Bazley's bounds for two particles in a three-dimensional trap, with van der Waals repulsion

Two particles in ℝ³ have H = ½(p₁² + p₂² + r₁² + r₂²) + V in oscillator units, with V = 800/r⁶ at distance r. E is the second level with relative angular momentum 3 (as for polarized fermions) and an unexcited centre of mass.

Bounds are rounded outwards (lower ones down, upper ones up). Gaps come from the printed numbers.

Write the state as f(r) times the free r³ exp(−r²/4). On f, H = 6 + K + V, and means ⟨…⟩ have the weight r⁸ exp(−r²/2). Here Krᵏ = k rᵏ − k(k + 7) rᵏ⁻², so Kr² = −18 + 2r². ⟨Krᵏ⟩ = 0 gives ⟨r⁻⁶⟩ = 1/105, ⟨r⁻⁴⟩ = 1/35, ⟨r⁻²⟩ = 1/7, ⟨r²⟩ = 9, ⟨r⁴⟩ = 99, ⟨r⁶⟩ = 1287, ⟨r⁸⟩ = 19305 and ⟨r¹⁰⟩ = 328185.

K has eigenfunctions f₀ = 1 and f₁ = 1 − (1/9)r², at 0 and 2, and ⟨f₁²⟩ = ⟨1 − (2/9)r² + (1/81)r⁴⟩ = 1 − 2 + 11/9 = 2/9. If P projects on the first n, Schwarz's inequality gives Bazley's V ≥ P(PV⁻¹P)⁻¹P. K plus this smaller operator is an n × n matrix with all other levels untouched, so its levels are lower bounds. V⁻¹ = r⁶/800 needs
⟨f₀|r⁶|f₀⟩ = ⟨r⁶⟩ = 1287
⟨f₀|r⁶|f₁⟩ = ⟨r⁶ − (1/9)r⁸⟩ = 1287 − 2145 = −858
⟨f₁|r⁶|f₁⟩ = ⟨r⁶ − (2/9)r⁸ + (1/81)r¹⁰⟩ = 1287 − 4290 + 12155/3 = 3146/3.
Normalized, V⁻¹ ≈ [[1.609, −2.275], [−2.275, 5.899]], which is inverted before rounding.
For n = 2, inverting and adding K gives [[1.368, 0.527], [0.527, 2.373]], with second eigenvalue 1.8705 + √(0.5025² + 0.527²) ≈ 2.599 < 4, so E − 6 ≥ 2.598.

From above, ⟨1/r⁶ − (1/9)/r⁴⟩ = 1/105 − 1/315 = 2/315 and ⟨1/r⁶ − (2/9)/r⁴ + (1/81)/r²⟩ = 1/105 − 2/315 + 1/567 = 2/405 give the Ritz matrix [[7.619, 10.775], [10.775, 19.778]], with second eigenvalue 13.6985 + √(6.0795² + 10.775²) ≈ 26.070. Here are the bounds on E − 6, with gaps relative to V's shift of this level, about 1.64.
n | lower | upper | gap
2 | 2.598 | 26.071 | 1431%
3 | 3.519 | 4.051 | 32%
4 | 3.591 | 3.790 | 12%
8 | 3.622 | 3.644 | 1.3%
16 | 3.63917 | 3.63985 | 0.041%
32 | 3.639628 | 3.639641 | 0.00079%
Inner projections and Rayleigh–Ritz on 24 powers of r, odd ones included (0.22 s), give 3.63963543 ≤ E − 6 ≤ 3.63963635. Altogether 9.63963543 ≤ E ≤ 9.63963635.